A spin-1 Coulomb problem with Rashba coupling, in a Zeeman field

In effective atomic units, H = ½p² + 0.2(S_xp_y − S_yp_x) − S_z − 1/r, with spin-1 matrices S. Enclose E, the lowest level with J_z = L_z + S_z = −1 and odd parity in z, in the 3D continuum.

Bounds are rounded outwards (lower ones down, upper ones up). Gaps and percentages come from the printed numbers.

Without the attraction, H₀ has the lowest band ½p² − √((0.2p_y)² + (0.2p_x)² + 1²). At its minimum the spin lies along the field, and the energy is E₀ = −1.

Absorbing the coupling into a matrix gauge field costs at most (0.04 + 0.04)/2, so the diamagnetic inequality in z > 0 gives E ≥ −0.125 − 0.04 − 1 = −1.165. Giving 0.48p² to the attraction puts its lowest level in this sector, n = 2, at −0.125/0.96. Then the band of H₀ − 0.48p² starts at −1. Together, E ≥ −1.13021. From above, the trial function r e^(−λr) with nℓ, m, spin = 2p, 0, −1 has ⟨H⟩ = 0.5λ² − 0.5λ + 1, and λ = 0.5 gives E ≤ 0.875.

To prove E ≥ ε, show that H − ε has no negative eigenvalue. For a share t of the kinetic energy, write H − ε = [t(p² + λ²)/2 − 1/r] + W. The bracket is diagonal in the Sturmians, which are Coulomb functions with the common exponent λ and ⟨1/r⟩ = 1. Its entries are tλn − 1, with n = radial nodes + ℓ + 1, so only the first few are negative. If W ≥ 0, then W ≥ WP(PWP)⁻¹PW for any projector P (Aronszajn), and with P on a few Sturmians that leaves a finite matrix. For one function φ, with w = ⟨s, Wφ⟩ on each Sturmian s, the determinant changes sign, so that one negative eigenvalue is lifted, if ⟨φ, Wφ⟩ + Σw²/(tλn − 1) < 0. Sturmians left out of a table have w = 0.

Take t = 0.9, λ = 0.4 and ε = −1.073. Then the band of H₀ − 0.45p² starts at −1. That is at least ε + tλ²/2 = −1.001, so W ≥ 0. For the single Sturmian φ with nℓ, m, spin = 2p, 0, −1,
  Wφ = [0.08/r + 0.993 + 0.2(S_xp_y − S_yp_x) − S_z]φ.
The table has each operator's element between s and φ at λ = 1. By scaling, w is their sum with the weights 0.993/0.4 = 2.4825, 0.2 and −1/0.4 = −2.5, plus 0.08 for s = φ.
s (nℓ, m, spin) | overlap | S_xp_y − S_yp_x | S_z | w | tλn − 1 | w²/(tλn − 1)
2p, 0, −1 | 2 | 0 | −2 | 10.05 | −0.28 | −360.7
3p, 0, −1 | −1 | 0 | 1 | −4.983 | 0.08 | 310.4
3d, −1, 0 | 0 | −1 | 0 | −0.2000 | 0.08 | 0.5000
The last column and ⟨φ, Wφ⟩ = 10.05 add up to −40 < 0. That lifts the bracket's only negative entry, so E ≥ −1.073.

Now P takes all Sturmians with n ≤ N. The upper bound is Rayleigh–Ritz's in the same shells, with its own λ, and both are checked in interval arithmetic.
N | functions | λ | t | lower | upper | gap/binding | seconds, given λ
2 | 1 | 0.4 | 0.9 | −1.08 | 0.9 | 62 | 0.009
3 | 3 | 0.3 | 0.93 | −1.042 | −0.05 | 31 | 0.009
4 | 7 | 0.25 | 0.96 | −1.0362 | −1.03198 | 0.13 | 0.01
6 | 19 | 0.3 | 0.71 | −1.032141 | −1.0321238 | 5.4e-4 | 0.01
8 | 37 | 0.3 | 0.71 | −1.03212597 | −1.032125611 | 1.1e-5 | 0.01
11 | 75 | 0.3 | 0.71 | −1.0321256438 | −1.0321256371 | 2.1e-7 | 0.01
The binding energy obeys 0.0321256371 ≤ E₀ − E ≤ 0.0321256438, and relative gaps use its lower end. The earlier lower bounds fall short of the best upper one by 414% (diamagnetic inequality), 305% (shared kinetic energy) and 127% (one-function projection).

Keeping only the lowest angular momenta, at N = 8 and the same λ, with t searched afresh:
max ℓ | its weight in ψ at N = 11 (uncertified) | lower | upper
1 | 1.8e-7 | none found | 0.8751
2 | 7.9e-4 | −1.038 | −0.05
3 | 0.9989 | −1.0361 | −1.03199
4 | 1.3e-4 | −1.0321319 | −1.0321222
5 | 1.3e-4 | −1.0321269 | −1.03212558

The best Ritz function's moments (uncertified), with the first trial's in brackets, are ⟨1/r⟩ ≈ 0.0643 (0.250), ⟨r⟩ ≈ 17.5 (5.00), ⟨S_xp_y − S_yp_x⟩ ≈ −0.00903 (0) and ⟨S_z⟩ ≈ 0.999 (−1.00).

Other levels, bounded the same way:
sector | level | lower | upper | level − E ≥ | ≤
J_z = 1, even in z | 1 | −1.507276 | −1.507254 | −0.475151 | −0.475128
J_z = 0, even in z | 1 | −1.131065 | −1.131063 | −0.098940 | −0.098937
J_z = 2, even in z | 1 | −1.128599 | −1.128598 | −0.096474 | −0.096472

The sector's lowest level of H + gS_z is concave in g, and its slope is the mean ⟨S_z⟩. So the chords between lower bounds at ±g and E ≤ −1.0321256371 enclose that mean.
g | lower at g | lower at −g | mean ≥ | ≤
0.3 | −0.7325286113 | −1.3319157906 | 0.99865 | 0.99931
0.03 | −1.0021541407 | −1.0620988881 | 0.999049 | 0.999109
0.003 | −1.0291284124 | −1.0351228925 | 0.999074 | 0.999086